Two-electron density-matrix bounds for triplet bromocarbene (HCBr), (6e, 5o)

The model geometry, chosen for the triplet, is Cs, with these bond lengths in Å: C–Br 1.81; C–H 1.09. Angle: H–C–Br 128°. H is the Coulomb Hamiltonian of 6 electrons in the 5 natural orbitals of a ³A″ CASSCF/cc-pVTZ solution, with 18 inner orbitals (13 a′, 5 a″) kept full. This finite model is defined by its integrals in double precision, and its lower bounds say nothing about the continuum.

Orbitals (Cs labels; main atomic weights):
1 (a′): Br 4p
2 (a′): σ(C–Br); Br 4p 56%, C 2p 26%
3 (a′): on C; C 2p 68%, C 2s 21%
4 (a″): C 2pπ
5 (a′): σ*(C–Br); Br 4p 40%, C 2p 37%

The determinant Φ with occupations |22110⟩ and unpaired spins up lies at −2610.8135 hartree. E is H's lowest triplet eigenvalue, in millihartree (mEh) from there, and −E will be called the correlation energy. How closely does each positivity condition bound E, and what does it forbid?

Energy bounds are rounded outwards (lower ones down, upper ones up). The gaps and percentages that follow come from the printed numbers, and are rounded up where marked ≤ and down where marked ≥.

⟨H⟩ is linear in the one- and two-electron density matrices (the moments), so its minimum under conditions that every state obeys is a lower bound, here certified in interval arithmetic. The minimizing moments are called the optimum. With annihilators a, occupations n = a†a and their total N, ⟨B†B⟩ ≥ 0 for any linear combination B of monomials aa (D), a†a† (Q) or a†a (G). For aaa (T1), the three-electron terms cancel in ⟨B†B + BB†⟩ ≥ 0. With S_z = S = 1, the sum rules are ⟨X(N↑ − 4)⟩ = ⟨X(N↓ − 2)⟩ = ⟨XS₊⟩ = 0 for X = 1 or a†a. They fix 6 ↑↑, 8 ↑↓ and 1 ↓↓ electron pairs, and 0, 3 and 3 hole pairs. The 273 distinct moments fill blocks of these sizes.
operators | A′ | A″
D, Q, ΔS_z = 0 | 17 | 8
D, Q, ΔS_z = ±1 | 6 | 4
G, ΔS_z = 0 | 34 | 16
G, ΔS_z = ±1 | 17 | 8
T1, ΔS_z = ±1/2 | 28 | 22
T1, ΔS_z = ±3/2 | 4 | 6

H couples Φ by V = 131 mEh to a function with occupations |20112⟩ that lies Δ = 1255 above it, so those two alone reach about Δ/2 − √(V² + Δ²/4) = −14. Full CI (24 ³A″ functions) gives a state Ψ with the leading weights |22110⟩ 0.980, |20112⟩ 0.010, |21111⟩ 0.0037, |11211⟩ 0.0029, |12111⟩ 0.0010, |21012⟩ 0.00064 and occupations 1.995, 1.971, 1.003, 1.000, 0.031. Ψ proves E ≤ −20.9821 and is numerically exact, so a lower bound's gap to that is its own slack. Among cheaper upper bounds, CISD (22 functions) gives −20.837, with excitations counted by orbital occupations.

In the ladder, Pauli caps each spin orbital at one electron. An eigenvalue is the least value of a condition's mean square over B with coefficients of norm 1, and the last column has those below −10⁻⁵ of the next two conditions, at each optimum.
conditions | E ≥ | gap | gap over −E | seconds | eigenvalues
D | −1312 | 1291.0179 | 6153% | 0.05 | Q −1.9, G −6.1
D+Pauli | −971 | 950.0179 | 4528% | 0.05 | Q −1.0, G −3.3
DQ | −37.56 | 16.5779 | 79% | 0.07 | G −0.066, T1 −0.066
DG | −21.326 | 0.3439 | 1.6% | 0.09 | Q −0.0020, T1 −0.0021
DQG | −21.0683 | 0.0862 | 0.41% | 0.1 | T1 −0.00017
DQG+T1 | −20.9822 | 0.0001 | ≤ 0.00048% | 0.2 | –

D alone lets orbital 1 [Br 4p] hold 2.15 electrons, and Pauli closes 26% of the D gap.

The D+Pauli optimum violates Q, for example on orbitals 1 [Br 4p], 2 [σ(C–Br)] and 3 [on C]. Take B₁ = a†₂↑a†₃↑ and B₂ = a†₁↑a†₃↑.
rounded mean of | Ψ | D+Pauli
B₁†B₁ = (1−n₂↑)(1−n₃↑) = 1 − n₂↑ − n₃↑ + n₂↑n₃↑ | 0.000 | 0.071
B₂†B₂ = (1−n₁↑)(1−n₃↑) = 1 − n₁↑ − n₃↑ + n₁↑n₃↑ | 0.000 | −0.207
B₁†B₂ = −(1 − n₃↑)a†₁↑a₂↑ | 0.000 | 0.824
The last column's −0.207 for B₂ is already impossible, and the cross term makes it worse. For B = B₁ − B₂, ⟨B†B⟩ = 0.071 − 0.207 − 2×0.824 = −1.784, against 0.000 in Ψ. In all, Q closes 98% of the D+Pauli gap. Imposing this 2×2 block alone gives E ≥ −959, or 1.3% of the gain from Q. All of Q on these 3 orbitals gives E ≥ −664, or 33% of that gain.

The DQ optimum violates G, for example on orbitals 1 [Br 4p], 2 [σ(C–Br)], 3 [on C] and 5 [σ*(C–Br)]. Take B₁ = a†₃↓a₁↓, B₂ = a†₂↓a₅↓ and B₃ = a†₂↑a₅↑.
rounded mean of | Ψ | DQ
B₁†B₁ = n₁↓(1−n₃↓) = n₁↓ − n₁↓n₃↓ | 0.995 | 0.964
B₂†B₂ = (1−n₂↓)n₅↓ = n₅↓ − n₂↓n₅↓ | 0.013 | 0.025
B₃†B₃ = (1−n₂↑)n₅↑ = n₅↑ − n₂↑n₅↑ | 0.013 | 0.021
B₁†B₂ = a†₁↓a₃↓a†₂↓a₅↓ = a†₁↓a†₂↓a₅↓a₃↓ | 0.037 | 0.152
B₁†B₃ = a†₁↓a₃↓a†₂↑a₅↑ = a†₁↓a†₂↑a₅↑a₃↓ | 0.039 | 0.141
B₂†B₃ = a†₅↓a₂↓a†₂↑a₅↑ = −a†₂↑a†₅↓a₅↑a₂↓ | 0.001 | 0.000
For B = B₁ − 3B₂ − 3B₃, the last column gives ⟨B†B⟩ = 0.964 + 9×0.025 + 9×0.021 − 6×0.152 − 6×0.141 + 18×0.000 = −0.380, against 0.791 in Ψ. In all, G closes 99.5% of the DQ gap. Imposing this 3×3 block alone gives E ≥ −33.36, or 25% of the gain from G. All of G on these 4 orbitals gives E ≥ −21.1536, or 99.5% of that gain.

The DG optimum violates Q, for example on orbitals 2 [σ(C–Br)] and 5 [σ*(C–Br)]. For B = a†₂↑a†₅↑, B†B = (1−n₂↑)(1−n₅↑) = 1 − n₂↑ − n₅↑ + n₂↑n₅↑ has the rounded mean 0.0000 in Ψ, but −0.0006 in that optimum. In all, Q closes 75% of the DG gap. Imposing this inequality alone gives E ≥ −21.228, or 38% of the gain from Q. All of Q on these 2 orbitals gives E ≥ −21.228, or 38% of that gain.

The DQG optimum violates T1, for example on orbitals 1 [Br 4p], 2 [σ(C–Br)] and 5 [σ*(C–Br)]. Take B₁ = a₂↓a₁↓a₁↑ and B₂ = a₅↓a₂↓a₁↑ (braces are anticommutators).
rounded mean of | Ψ | DQG
{B₁†, B₁} = n₁↑n₁↓n₂↓ + (1−n₁↑)(1−n₁↓)(1−n₂↓) = 1 − n₁↑ − n₁↓ − n₂↓ + n₁↑n₁↓ + n₁↑n₂↓ + n₁↓n₂↓ | 0.98104 | 0.98088
{B₂†, B₂} = n₁↑n₂↓n₅↓ + (1−n₁↑)(1−n₂↓)(1−n₅↓) | 0.00011 | 0.00005
{B₁†, B₂} = −[n₁↑n₂↓ − (1−n₁↑)(1−n₂↓)]a†₁↓a₅↓ = (1 − n₁↑ − n₂↓)a†₁↓a₅↓ | 0.01028 | 0.01019
In the last column the cross term's size exceeds the Cauchy–Schwarz limit √(0.98088×0.00005) = 0.00700. For B = B₁ − 67B₂, ⟨B†B + BB†⟩ = 0.98088 + 4489×0.00005 − 134×0.01019 = −0.16013, against 0.09731 in Ψ. In all, T1 closes 99.9% of the DQG gap. Imposing this 2×2 block alone gives E ≥ −21.0622, or 7.1% of the gain from T1. All of T1 on these 3 orbitals gives E ≥ −21.0599, or 9.8% of that gain.

The optima's moments, here and above, are uncertified. In this selection, n with no arrow counts both spins, and S is an orbital's spin.
rounded mean of | Ψ | DQG+T1 | DQG | DQ
n₁ | 1.995 | 1.995 | 1.995 | 1.962
n₂ | 1.971 | 1.971 | 1.970 | 1.952
n₃ | 1.003 | 1.003 | 1.003 | 1.030
n₄ | 1.000 | 1.000 | 1.000 | 1.003
n₅ | 0.031 | 0.031 | 0.032 | 0.053
a†₅↑a†₅↓a₂↓a₂↑ | −0.101 | −0.101 | −0.101 | −0.145
a†₅↑a†₅↓a₁↓a₁↑ | −0.020 | −0.020 | −0.020 | −0.029
S₃·S₄ | 0.248 | 0.248 | 0.248 | 0.238

So −20.9822 ≤ E ≤ −20.9821. CISD provably holds at least 20.837/21.0683 ≥ 98.9% of the correlation energy by DQG, and 20.837/20.9822 ≥ 99.3% by DQG+T1.